Four polarized electrons on a sphere around a monopole

Four polarized electrons move on a continuous sphere of radius R = 0.5 bohr, pierced evenly by seven flux quanta (all Landau levels, no Zeeman term). In units of R and ħ²/mR², and with kinetic momenta π, H = Σ½πᵢ² + ΣV over six pairs, with V = 0.5/r along the chord r. E is the lowest level with L = 8.

Bounds are rounded outwards (lower ones down, upper ones up). Gaps come from the printed numbers.

Shells l = 7/2, 9/2, 11/2, 13/2, … have energies 1.75, 6.25, 11.75, 18.25, … This symmetry first occurs in the configuration (7/2)⁴, and has 1, 4, 10, 5, 7, 22, 6, … multiplets at kinetic energies 7, 11.5, 16, 17, 20.5, 21.5, 23.5, … So r ≤ 2 gives E ≥ 7 + 6 × 0.25 = 8.5.

In Legendre polynomials 1/r = ΣPₖ and r = 4/3 − (4/5)P₁ − (4/21)P₂ − (4/45)P₃ − (4/77)P₄ − … By exchange symmetry and angular momentum J, that state and the first of some other symmetries have these numbers of pairs.
pair | J | ⟨1/r⟩ = ⟨P₀⟩ + ⟨P₁⟩ + … | ⟨r⟩ | L = 8 | L = 6 | L = 5 | L = 0
(7/2)², antisymmetric | 0 | 1 − 7/9 + 7/15 − 7/33 + 7/99 + … = 8/15 | 32/17 | 0 | 1/2 | 0 | 3/2
(7/2)², antisymmetric | 2 | 1 − 17/27 + 49/225 − 1/99 − 7/297 + … ≈ 0.562176 | 1.79741 | 10/21 | 5/6 | 8/7 | 5/6
(7/2)², antisymmetric | 4 | 1 − 23/81 − 7/45 + 101/1089 + 7/891 + … ≈ 0.653032 | 1.58174 | 129/77 | 3/2 | 192/77 | 3/2
(7/2)², antisymmetric | 6 | 1 + 7/27 − 7/45 − 119/1089 − 7/297 + … ≈ 0.968784 | 1.16656 | 127/33 | 19/6 | 26/11 | 13/6
For L = 8, first order is 7 + 0.5 × (0.26770 + 1.09404 + 3.72835), so E ≤ 9.546. Bazley's V ≥ Π(ΠV⁻¹Π)⁻¹Π, with Π projecting on this configuration, puts 1/⟨r⟩ for ⟨1/r⟩, giving 7 + 0.5 × (0.26493 + 1.05917 + 3.29900) ≈ 9.312. The untouched levels start at 11.5, so E ≥ 9.311.

Projecting V + c on all products under a kinetic cut leaves the others above cut − 6c. For example 1/(V + 4.7) ≈ 0.194 − 0.0151P₁ − 0.0127P₂ − 0.0109P₃ − … Against Rayleigh–Ritz there, relative to the Coulomb shift 2.52:
cut | multiplets | c | lower | upper | gap | time
16 | 5 | 1 | 9.483 | 9.528 | 1.8% | 40 ms
21.5 | 27 | 1.9 | 9.506 | 9.524 | 0.71% | 0.13 s
26 | 57 | 2.7 | 9.5134 | 9.5228 | 0.37% | 0.18 s
31.5 | 136 | 3.6 | 9.5166 | 9.5222 | 0.22% | 0.57 s
38 | 287 | 4.7 | 9.5183 | 9.5220 | 0.15% | 1.5 s
At the last cut c = 0 would give 9.5075. Altogether 9.5183 ≤ E ≤ 9.5220. In the trial state's main configurations, the projected (and trial) state has weight 0.996 (0.996) in (7/2)⁴ and 0.004 (0.004) in (7/2)³(9/2), and its pairs average P₁ ≈ 0.016 (0.016), P₂ ≈ −0.128 (−0.128) and P₃ ≈ −0.043 (−0.043).

The same method encloses those other symmetries' lowest levels.
symmetry | first in | first order | lowest level | against E
L = 6 | (7/2)⁴ | 7 + 0.5 × (0.26667 + 0.46848 + 0.97955 + 3.06782) ≈ 9.391 | [9.3704, 9.3751] | 0.1432 to 0.1516 below
L = 5 | (7/2)⁴ | 7 + 0.5 × (0.64249 + 1.62834 + 2.28985) ≈ 9.280 | [9.2644, 9.2680] | 0.2503 to 0.2576 below
L = 0 | (7/2)⁴ | 7 + 0.5 × (0.80000 + 0.46848 + 0.97955 + 2.09903) ≈ 9.174 | [9.1619, 9.1672] | 0.3511 to 0.3601 below